One electron on the bare nuclei of C₅H₄O₃ (SMILES O=COc1ccoc1)

The 12 nuclei of C₅H₄O₃ are fixed by this idealized Z-matrix, in bohr and degrees:
O1
C2 O1 2.3
O3 C2 2.55 O1 129
C4 O3 2.55 C2 121 O1 0
C5 C4 2.65 O3 132 C2 0
C6 C5 2.6 C4 106 O3 180
O7 C6 2.55 C5 111 C4 0
C8 O7 2.55 C6 107 C5 0
H9 C2 2.1 O1 123 O3 180
H10 C5 2.05 C4 129 O3 0
H11 C6 2.05 C5 134 C4 180
H12 C8 2.05 C4 134 O3 0
One nonrelativistic electron in ℝ³ has H = −½Δ − Σ Zᵢ/rᵢ in atomic units. We enclose the deepest levels of this ion, C₅H₄O₃⁵⁷⁺.

Bounds are rounded outwards (lower ones down, upper ones up). Percentages come from the printed numbers.

Near a nucleus Z, the other 11 attract by Φ + U₁ + U₂ + …, where the multipole Uₗ has the angular mean square (Mₗrˡ)²/(2l+1), so M₁ is the field. Its 1s level should be near e = −Z²/2 − Φ. Distances are shown rounded, but all sums use them unrounded.
O1: Φ = 6/2.3 + 8/4.38 + 6/5.33 + 6/5.40 + 6/8.001 + 8/9.23 + 6/7.96 + 1/3.87 + 1/4.54 + 1/9.54 + 1/9.45 ≈ 9.733, so e ≈ −41.733. The fields, 1.1 from C2, 0.42 from O3, 0.21 from C4, 0.21 from C5 and 7 more, combine to M₁ = 2.00; M₂ = 0.561 and M₃ = 0.223.
C2: Φ = 8/2.3 + 8/2.55 + 6/4.44 + 6/5.64 + 6/8.09 + 8/8.68 + 6/6.87 + 1/2.1 + 1/5.62 + 1/9.92 + 1/7.99 ≈ 12.448, so e ≈ −30.448. The fields, 1.5 from O1, 1.2 from O3, 0.30 from C4, 0.23 from H9 and 7 more, combine to M₁ = 1.72; M₂ = 0.842 and M₃ = 0.422.
O3: Φ = 8/4.38 + 2×6/2.55 + 6/4.75 + 6/6.71 + 8/6.66 + 6/4.54 + 1/3.77 + 1/5.65 + 1/8.72 + 1/5.45 ≈ 11.954, so e ≈ −43.954. The fields, 0.92 from C2, 0.92 from C4, 0.42 from O1, 0.29 from C8 and 7 more, combine to M₁ = 1.67; M₂ = 0.636 and M₃ = 0.258.
C4: Φ = 8/5.33 + 6/4.44 + 8/2.55 + 6/2.65 + 6/4.19 + 8/4.25 + 6/2.64 + 1/6.15 + 1/4.25 + 1/6.23 + 1/4.32 ≈ 14.633, so e ≈ −32.633. The fields, 1.2 from O3, 0.86 from C8, 0.85 from C5, 0.44 from O7 and 7 more, combine to M₁ = 0.232; M₂ = 0.841 and M₃ = 0.307.
C5: Φ = 8/5.40 + 6/5.64 + 8/4.75 + 6/2.65 + 6/2.6 + 8/4.24 + 6/4.23 + 1/7.69 + 1/2.05 + 1/4.29 + 1/6.26 ≈ 13.116, so e ≈ −31.116. The fields, 0.89 from C6, 0.85 from C4, 0.44 from O7, 0.35 from O3 and 7 more, combine to M₁ = 1.60; M₂ = 0.575 and M₃ = 0.227.
C6: Φ = 8/8.001 + 6/8.09 + 8/6.71 + 6/4.19 + 6/2.6 + 8/2.55 + 6/4.10 + 1/10.1 + 1/4.13 + 1/2.05 + 1/5.99 ≈ 12.269, so e ≈ −30.269. The fields, 1.2 from O7, 0.89 from C5, 0.36 from C8, 0.34 from C4 and 7 more, combine to M₁ = 1.98; M₂ = 0.594 and M₃ = 0.293.
O7: Φ = 8/9.23 + 6/8.68 + 8/6.66 + 6/4.25 + 6/4.24 + 2×6/2.55 + 1/10.4 + 1/6.20 + 1/3.89 + 1/3.91 ≈ 11.062, so e ≈ −43.062. The fields, 0.92 from C6, 0.92 from C8, 0.33 from C5, 0.33 from C4 and 7 more, combine to M₁ = 2.11; M₂ = 0.488 and M₃ = 0.234.
C8: Φ = 8/7.96 + 6/6.87 + 8/4.54 + 6/2.64 + 6/4.23 + 6/4.10 + 8/2.55 + 1/8.30 + 1/6.24 + 1/5.98 + 1/2.05 ≈ 12.871, so e ≈ −30.871. The fields, 1.2 from O7, 0.86 from C4, 0.39 from O3, 0.36 from C6 and 7 more, combine to M₁ = 1.85; M₂ = 0.625 and M₃ = 0.293.

Cutting space into disjoint balls and their exterior, with Neumann conditions, lowers every level. For a nucleus alone in a ball of radius d, the slopes of hydrogen's regular s and p solutions at Zd give floors, in units of Z²: O (d = 0.7) has its first two levels above −0.503×64 and −0.181×64; C (d = 0.8) has its first two levels above −0.509×36 and −0.193×36; H (d = 0.6) has no level under −2.557. In C4's ball the others attract by at most Σ Z/(distance − 0.8) ≈ 8/4.53 + 6/3.64 + 8/1.75 + 6/1.85 + 6/3.39 + 8/3.45 + 6/1.84 + 1/5.35 + 1/3.45 + 1/5.43 + 1/3.52, which rounds up to 19.6. The exterior's potential is harmonic, so it is lowest on some ball's surface. For each ball, here are that attraction, the floors under its first two levels, and the floor under the potential on its surface.
ball | others | first | second | surface
O1 | 11.9 | −44.1 | −23.5 | −23.4
C2 | 16.9 | −35.3 | −23.9 | −24.4
O3 | 15.0 | −47.2 | −26.6 | −26.5
C4 | 19.6 | −38.0 | −26.6 | −27.1
C5 | 17.1 | −35.5 | −24.1 | −24.6
C6 | 16.2 | −34.6 | −23.2 | −23.7
O7 | 13.9 | −46.1 | −25.5 | −25.4
C8 | 17.0 | −35.4 | −24.0 | −24.5
H10 (the worst H) | 15.3 | −17.9 | – | −17.0
So at most 8 levels lie under ρ = −27.1, set by C4's surface, and the ground energy is at least −47.2, against −1682 for the united atom.

With that count, Temple's lower bound lies about σ²/(−27.1 − e) under the energy of a trial function with variance σ². A plain 1s has σ² ≈ M₁²/Z² + 9M₂²/2Z⁴ + 45M₃²/Z⁶. The factor 1 + Σ Uₗ(1/(lZ²) + r/((l+1)Z)), over l ≤ L, cancels those multipoles and gains about 9M₁²/4Z⁴ + 15M₂²/2Z⁶ + 525M₃²/8Z⁸.
O1: σ² ≈ 2.00²/64 + 0.561²/910 + 0.223²/5825 ≈ 0.063, and with every remainder bounded it is at most 0.063, costing 0.063/14.6 = 0.0043. Polarizing gains 0.0022 + 9.0×10⁻⁶ + 1.9×10⁻⁷, and leaves σ² ≤ 0.00052, 5.1×10⁻⁵, 3.9×10⁻⁵ for L = 1, 2, 3.
C2: σ² ≈ 1.72²/36 + 0.842²/288 + 0.422²/1037 ≈ 0.085, and with every remainder bounded it is at most 0.086, costing 0.086/3.35 = 0.026. Polarizing gains 0.0051 + 0.00011 + 7.0×10⁻⁶, and leaves σ² ≤ 0.0031, 0.00055, 0.00029 for L = 1, 2, 3.
O3: σ² ≈ 1.67²/64 + 0.636²/910 + 0.258²/5825 ≈ 0.044, and with every remainder bounded it is at most 0.045, costing 0.045/16.9 = 0.0027. Polarizing gains 0.0015 + 1.2×10⁻⁵ + 2.6×10⁻⁷, and leaves σ² ≤ 0.00048, 3.4×10⁻⁵, 1.9×10⁻⁵ for L = 1, 2, 3.
C4: σ² ≈ 0.232²/36 + 0.841²/288 + 0.307²/1037 ≈ 0.0040, and with every remainder bounded it is at most 0.0042, costing 0.0042/5.53 = 0.00076. Polarizing gains 9.3×10⁻⁵ + 0.00011 + 3.7×10⁻⁶, and leaves σ² ≤ 0.0027, 0.00012, 1.3×10⁻⁵ for L = 1, 2, 3.
C5: σ² ≈ 1.60²/36 + 0.575²/288 + 0.227²/1037 ≈ 0.072, and with every remainder bounded it is at most 0.073, costing 0.073/4.02 = 0.018. Polarizing gains 0.0044 + 5.3×10⁻⁵ + 2.0×10⁻⁶, and leaves σ² ≤ 0.0017, 0.00025, 0.00019 for L = 1, 2, 3.
C6: σ² ≈ 1.98²/36 + 0.594²/288 + 0.293²/1037 ≈ 0.11, and with every remainder bounded it is at most 0.12, costing 0.12/3.17 = 0.038. Polarizing gains 0.0068 + 5.7×10⁻⁵ + 3.4×10⁻⁶, and leaves σ² ≤ 0.0022, 0.00051, 0.00040 for L = 1, 2, 3.
O7: σ² ≈ 2.11²/64 + 0.488²/910 + 0.234²/5825 ≈ 0.070, and with every remainder bounded it is at most 0.071, costing 0.071/16.0 = 0.0044. Polarizing gains 0.0024 + 6.8×10⁻⁶ + 2.1×10⁻⁷, and leaves σ² ≤ 0.00038, 5.7×10⁻⁵, 4.5×10⁻⁵ for L = 1, 2, 3.
C8: σ² ≈ 1.85²/36 + 0.625²/288 + 0.293²/1037 ≈ 0.097, and with every remainder bounded it is at most 0.097, costing 0.097/3.77 = 0.026. Polarizing gains 0.0059 + 6.3×10⁻⁵ + 3.4×10⁻⁶, and leaves σ² ≤ 0.0021, 0.00043, 0.00031 for L = 1, 2, 3.

Lehmann's method treats the 8 functions together: if (H−λ)(H−ρ) is negative on the span of m of them, m levels lie between λ and ρ. Terms between sites are bounded by Cauchy–Schwarz. This and Ritz's upper bounds take 1.2 s of interval arithmetic. The table has each level's enclosure without polarization, its widths before rounding as L grows, and the best enclosure.
level | near | L=0 | widths at L=1, 2, 3 | best | width/Φ
1 | O3 | [−43.9563, −43.9536] | 3×10⁻⁵, 2×10⁻⁶, 9×10⁻⁷ | [−43.9552129, −43.9552118] | 9×10⁻⁶%
2 | O7 | [−43.0661, −43.0616] | 2×10⁻⁵, 3×10⁻⁶, 2×10⁻⁶ | [−43.064155, −43.064151] | 4×10⁻⁵%
3 | O1 | [−41.7369, −41.7325] | 4×10⁻⁵, 3×10⁻⁶, 2×10⁻⁶ | [−41.734806, −41.734803] | 3×10⁻⁵%
4 | C4 | [−32.63390, −32.63314] | 0.0005, 2×10⁻⁵, 3×10⁻⁶ | [−32.633362, −32.633358] | 3×10⁻⁵%
5 | C5 | [−31.134, −31.115] | 0.0004, 6×10⁻⁵, 4×10⁻⁵ | [−31.12034, −31.12029] | 0.0004%
6 | C8 | [−30.897, −30.871] | 0.0005, 0.0001, 7×10⁻⁵ | [−30.87734, −30.87725] | 0.0007%
7 | C2 | [−30.474, −30.448] | 0.0009, 0.0002, 8×10⁻⁵ | [−30.45358, −30.45349] | 0.0007%
8 | C6 | [−30.305, −30.269] | 0.0007, 0.0001, 0.0001 | [−30.2762, −30.2760] | 0.002%

The O levels spread over at least 2.22, from O3 up to O1. The C levels spread over at least 2.35, from C4 up to C6. To more digits C6's e is in [−30.2691341, −30.2691340], so level 8 lies between 0.00686 and 0.00707 below it. The balls' −47.2 was 7.4% too low.